The magnetization curve of a spin-½ Heisenberg strip with three sites and 13 squares per cell

Each cell n ∈ ℤ has spins aₙ, bₙ and cₙ of length ½ (ħ = 1), and

H = H₀ − h Sᶻ_total, with H₀ = Σₙ [0.75 (aₙ·bₙ + aₙ·cₙ + bₙ·bₙ₊₁ + bₙ·cₙ₊₁ + cₙ·bₙ₊₁ + cₙ·cₙ₊₁) + aₙ·aₙ₊₁].

Bound M, the ground state's Sᶻ per cell, for h ≥ 0.

Bounds on energies, M and h are rounded outwards (lower ones down, upper ones up). Widths come from the printed bounds.

Let e(h) be the ground-state energy per cell. At h = 2.4, the translates of

K = 0.75 a₂·b₂ + 0.75 a₂·c₂ + a₂·a₃ + 0.75 b₁·b₂ + 0.75 b₁·c₂ + 0.75 c₁·b₂ + 0.75 c₁·c₂ − 1.5 aᶻ₂ − 0.9 aᶻ₃ − bᶻ₁ − 1.4 bᶻ₂ − cᶻ₁ − 1.4 cᶻ₂

add up to H. The lowest sectors of K begin at −2.527 for total Sᶻ = 0 (20 states), −2.975 for 1 (15), −2.928 for 2 (6) and −2.225 for 3 (1). So e(2.4) ≥ −2.975.

Below, L ≤ e comes in the same way from clusters of up to ten spins, with the best added operator that cancels between translates. These are separate certificates, which are not printed, and L(2.4) = −2.779 improves on the bound from K. A matrix-product state with ⟨H₀⟩ ≤ ε and magnetization m (both rounded safely) gives e ≤ U = ε − hm, rounded up. Reversing all spins shows that M ≥ 0 for h > 0. A ground state at h is a trial state at h′, so (h′ − h)M ≤ U(h) − L(h′), and the best h′ on each side gives the last column. A cluster certificate proves M = 1.5 for h > 3.679.

h | ε | m | U | L | proved M
0 | −1.828 | 0 | −1.828 | −1.919 | within ±0.18
0.3 | −1.8191 | 0.053 | −1.835 | −1.92 | 0 to 0.26
0.6 | −1.7781 | 0.1427 | −1.8637 | −1.934 | 0 to 0.37
0.9 | −1.6997 | 0.2469 | −1.9219 | −1.991 | 0.003 to 0.48
1.2 | −1.5846 | 0.3565 | −2.0124 | −2.083 | 0.13 to 0.59
1.5 | −1.432 | 0.4695 | −2.1362 | −2.204 | 0.24 to 0.70
1.8 | −1.24 | 0.5858 | −2.2944 | −2.361 | 0.35 to 0.81
2.1 | −1.0063 | 0.7056 | −2.488 | −2.552 | 0.47 to 0.93
2.4 | −0.7275 | 0.8294 | −2.718 | −2.779 | 0.59 to 1.03
2.7 | −0.4001 | 0.9578 | −2.9861 | −3.046 | 0.72 to 1.17
3 | −0.0229 | 1.0901 | −3.2932 | −3.335 | 0.85 to 1.26
3.3 | 0.4028 | 1.2252 | −3.6403 | −3.688 | 1.01 to 1.37
3.6 | 0.9635 | 1.3872 | −4.0304 | −4.049 | 1.15 to 1.49
3.9 | 1.375 | 1.5 | −4.475 | −4.475 | 1.5

The trial magnetization rises at every step of this grid until it saturates.

At h = 1.8, the rows 1.2 and 2.4 give (−2.083 + 2.2944)/0.6 ≤ M ≤ (−2.2944 + 2.779)/0.6. That interval depends on the cluster (a run of sites in the order a₁, b₁, c₁, a₂, …) as follows.

best of up to three clusters of each length, by the sum of both L | L(1.2) | L(2.4) | M(1.8) | width, as a part of saturation | time
a₁…c₂ | −2.431 | −2.944 | 0 to 1.09 | 73% | 0.1 s
a₁…a₃ | −2.297 | −2.903 | 0 to 1.02 | 68% | 0.2 s
c₁…a₄ | −2.191 | −2.853 | 0.17 to 0.94 | 51% | 0.6 s
a₁…c₃ | −2.108 | −2.814 | 0.31 to 0.87 | 37% | 2 s
first table (up to 10 spins) | −2.083 | −2.779 | 0.35 to 0.81 | 31% | 12 s

The rounded table can't prove an exactly flat plateau, but it limits how wide one can be. A state of magnetization M has ⟨H₀⟩ ≥ L + hM for every row of the first table. To be a ground state it must lie at or below every trial energy, which is possible only between the fields listed here for chosen values of M.

M | ⟨H₀⟩ ≥ | lowest h | highest h
0 | −1.919 | 0 | (−1.6997 + 1.919)/0.2469 ≤ 0.89
1/2 | −1.454 | (−1.454 + 1.6997)/(0.5 − 0.2469) ≥ 0.97 | (−1.0063 + 1.454)/(0.7056 − 0.5) ≤ 2.18
1 | −0.335 | (−0.335 + 0.7275)/(1 − 0.8294) ≥ 2.30 | (0.4028 + 0.335)/(1.2252 − 1) ≤ 3.28